Temple and Schur bounds for Cu₂Fe₂ as a square with coupled diagonals

Sites 1, 2 are Cu²⁺ (s = 1/2); sites 3, 4 are Fe³⁺ (s = 5/2). H = Σ J Sᵢ·Sⱼ over 6 bonds (model values, cm⁻¹):
J = 80 on 2–4
J = 60 on 1–3
J = 40 on 1–2
J = 25 on 2–3
J = 20 on 3–4
J = 16 on 1–4
Bound E(S), the lowest energy of total spin S, and find the ground state's spin.

Bounds are rounded outwards (lower ones down, upper ones up), and the squared elements w and the terms of Schur's sum are rounded up. Errors and differences come from the printed numbers.

With S(…) summing spins, H is H₀ = 60 S₁·S₃ + 80 S₂·S₄ + 20 S(1,3)·S(2,4) plus V = 20 S₁·S₂ − 4 S₁·S₄ + 5 S₂·S₃. If S(1,3) and S(2,4) have spins a and b, H₀ has Kambe's levels ε = 20 a(a+1) + 30 b(b+1) + 10 S(S+1) − 665. Piece by piece,
  5 S₂·S(1,3) ≥ −5×(1/2)×(3 + 1) = −10
  15 S₁·S₂ ≥ −15×(1/2)×(1/2 + 1) = −11.25
  −4 S₁·S₄ ≥ −4×(1/2)×(5/2) = −5
Pairs in several pieces get their full J: 15 + 5 = 20 on 1–2. So V ≥ −10 − 11.25 − 5 = −26.25.

By Weyl, a sector's nth level is at least its nth ε − 26.25; ρ is this bound for n = 2. Its first Kambe state has ⟨H⟩ = η ≥ E, where each bond of V adds J × projection factors × the dot product of the groups it joins. V's squared elements w to other states follow from 6j symbols, and only nonzero ones are listed. Temple gives E ≥ η − Σw/(ρ − η) if η < ρ. The Schur complement gives E ≥ L if L < ρ and Σ w/(ε − 26.25 − L) ≤ η − L.

S = 1, 4 multiplets: (a, b) = (2, 2) at ε = −345, (3, 2) at −225, (2, 3) at −165, (3, 3) at −45.
  η = −345 + 20×(−1/6)×(−1/6)×(−5) − 4×(−1/6)×(7/6)×(−5) + 5×(−1/6)×(7/6)×(−5) = −12485/36, between −346.8056 and −346.8055, and ρ = −251.25.
  To (3, 2) at −225: w = (20 + 7×4 − 5)²×7/648 < 19.98
  To (2, 3) at −165: w = (20 + 4 − 7×5)²×7/648 < 1.308
  To (3, 3) at −45: w = (20 + 4 − 5)²×35/162 < 78
  Temple: E ≥ −346.8056 − 99.288/95.5555 ≥ −347.845.
  Schur: L = −347.305 works, as 19.98/96.055 + 1.308/156.055 + 78/276.055 ≤ 0.2081 + 0.0084 + 0.2826 = 0.4991 ≤ 0.4994.

S = 0, 2 multiplets: (a, b) = (2, 2) at ε = −365, (3, 3) at −65.
  η = −365 + 20×(−1/6)×(−1/6)×(−6) − 4×(−1/6)×(7/6)×(−6) + 5×(−1/6)×(7/6)×(−6) = −2203/6, between −367.1667 and −367.1666, and ρ = −91.25.
  To (3, 3) at −65: w = (20 + 4 − 5)²×35/144 < 87.75
  Temple: E ≥ −367.1667 − 87.75/275.9166 ≥ −367.485.
  Schur: L = −367.485 works, as 87.75/276.235 ≤ 0.3177 ≤ 0.3183.

Diagonalization certifies −347.2343 ≤ E(1) ≤ −347.2342. Errors from that upper end, relative to η − E ≈ −346.8055 + 347.2342 = 0.4287, with Schur and Ritz keeping the lowest Kambe states exactly:
  Weyl: ≥ −371.25 (5602%)
  Temple: ≥ −347.845 (142%)
  1 state: ≥ −347.305 (17%), ≤ −346.8055 (100%)
  2 states: ≥ −347.254 (4.6%), ≤ −346.950 (66%)
  3 states: ≥ −347.253 (4.4%), ≤ −346.957 (65%)
With the true second level, about −208.9, in place of ρ, Temple's formula would give −346.8055 − 99.288/137.9055 ≈ −347.525, an error of 68%.

For other spins Weyl gives E(2) ≥ −331.25 from (2, 2), E(3) ≥ −271.25 from (2, 2), E(4) ≥ −191.25 from (2, 2), and no less for the rest. So S = 0 is lowest, by between −347.2343 + 367.1666 = 19.9323 and −347.2342 + 367.485 = 20.2508 cm⁻¹.